Closed-form bounds for a 16-site piece of the square lattice in the Hubbard model

The sites, with one orbital each, lie on a square grid:

 1   2   3   4
 5   6   7   8   9
10  11  12      13
14  15  16

The 22 nearest-neighbour bonds are 1–2–3–4, 5–6–7–8–9, 10–11–12, 14–15–16, 1–5, 2–6, 3–7, 4–8, 5–10, 6–11, 7–12, 9–13, 10–14, 11–15 and 12–16. The Hamiltonian is H = −t Σ hᵢⱼ + U Σ nᵢ↑nᵢ↓, where hᵢⱼ = Σσ (c†ᵢσ cⱼσ + h.c.) hops along a bond. Here t = 1 and U = 2.4, so energies are in units of t.

We bracket E₀, the lowest energy of this finite lattice model with 16 electrons, from the bond graph and its spectrum. Working figures are rounded, while bounds come from interval arithmetic.

Bounds are rounded outwards (lower ones down, upper ones up), and working figures to the nearest. Gaps and percentages come from the printed bounds, and a percentage after “at least” is rounded down.

The graph is bipartite, with the eight sites 1, 3, 6, 8, 10, 12, 13 and 15 on one sublattice and eight on the other, so by Lieb's theorem the ground state has spin 0. Its adjacency matrix A has two zero eigenvalues, and the others are ±x, where y = x² solves y⁷ − 22y⁶ + 173y⁵ − 624y⁴ + 1089y³ − 896y² + 307y − 28 = 0. So x = 3.1156, 2.2644, 1.8858, 1.3620, 1, 0.7848 and 0.3721. Dropping the repulsion gives E₀ ≥ −2Σx ≥ −21.570.

Langer and Mattis's bound splits H − 9.6 by spin, into two copies of Tσ + 0.6Σsᵢ(nᵢσ − ½), where Tσ is one spin's hopping and sᵢ = 2nᵢ,−σ − 1 = ±1 is conserved. With s the diagonal matrix of those signs, each is at least −½tr√(A² + 0.36 − 0.6(As + sA)). Changing sign on one sublattice reverses only the last term, so by concavity it can be dropped:
E₀ ≥ 9.6 − tr√(A² + 0.36) ≈ 9.6 − 2(3.1728 + 2.3425 + 1.9789 + 1.4883 + 1.1662 + 0.9879 + 0.7060) − 2×0.6 = −15.2852, and the certified bound is E₀ ≥ −15.286.

Counting closed walks avoids the eigenvalues. From tr A² = 44, Jensen's inequality gives E₀ ≥ 9.6 − 16√(11/4 + 0.36) ≥ −18.617. The graph has 22 bonds, 44 two-bond paths, 92 three-bond paths, 19 three-armed stars, seven 4-cycles, 35 tailed 4-cycles and eight 6-cycles, so tr A⁴ = 2×22 + 4×44 + 8×7 = 276 and tr A⁶ = 2×22 + 12×44 + 6×92 + 12×19 + 48×7 + 12×35 + 12×8 = 2204. The Gauss rule with these moments of y = x² has nodes at the roots of 31y² − 289y + 260, 1.0088 and 8.3138, with weights 12.1863 and 3.8137. It can only overestimate √(y + 0.36), whose fourth derivative is negative, so E₀ ≥ −15.890, which recovers 82% of the 3.331 that Jensen lost.

For upper bounds, let the two spins fill the negative levels of −A with opposite staggered potentials ±Δ. At Δ = 0.6, with ω = √(x² + Δ²), each eigenvalue ±x contributes −x²/ω to the hopping energy and Δ/ω to the total staggered moment.

x | eigenvalues | ω | x²/ω | Δ/ω
3.1156 | 2 | 3.1728 | 3.0594 | 0.1891
2.2644 | 2 | 2.3425 | 2.1889 | 0.2561
1.8858 | 2 | 1.9789 | 1.7971 | 0.3032
1.3620 | 2 | 1.4883 | 1.2464 | 0.4031
1.0000 | 2 | 1.1662 | 0.8575 | 0.5145
0.7848 | 2 | 0.9879 | 0.6235 | 0.6073
0.3721 | 2 | 0.7060 | 0.1961 | 0.8499
0.0000 | 2 | 0.6000 | 0.0000 | 1.0000

The hopping energy is −19.9378, and the moment per site is m = 0.51540. Each site's double occupancy is (1 − mᵢ²)/4, and uneven moments only lower the total, so this spin-density wave's repulsion is at most 9.6(1 − m²) ≈ 7.0499, and E₀ ≤ −12.887. A self-consistent unrestricted determinant reaches −12.915, with |n↑ − n↓| = 0.66 (13), 0.61 (4), 0.59 (14), 0.58 (1), 0.57 (16), 0.56 (11), 0.52 (6), 0.51 (12), 0.50 (3, 5, 15), 0.49 (7, 10), 0.47 (8), 0.46 (2) and 0.45 (9) on the sites in brackets.

A product of singlets puts the two-electron ground state on 1–5, 2–6, 3–7, 4–8, 9–13, 10–14, 11–15 and 12–16 (1.2 − √5.44 = −1.1324 each). The other 14 bonds average to zero, so E₀ ≤ −9.059.

With the unrestricted determinant, −15.286 ≤ E₀ ≤ −12.915, a gap of 18% of that state's binding energy from separate sites. A matrix-product state of bond dimension 200 reaches −13.895, so at least 41% of that gap is on the upper side. Redoing the closed-form constructions at other U gives:

U | E₀ ≥ | ≤ spin-density wave | ≤ product of singlets | gap to the best of these
0.5 | −19.928 | −19.608 | −14.124 | 1.6%
1 | −18.488 | −17.679 | −12.492 | 4.6%
2 | −16.097 | −14.106 | −9.888 | 14%
4 | −12.649 | −9.302 | −6.627 | 36%
8 | −8.622 | −5.228 | −3.777 | 65%
16 | −5.063 | −2.713 | −1.969 | 87%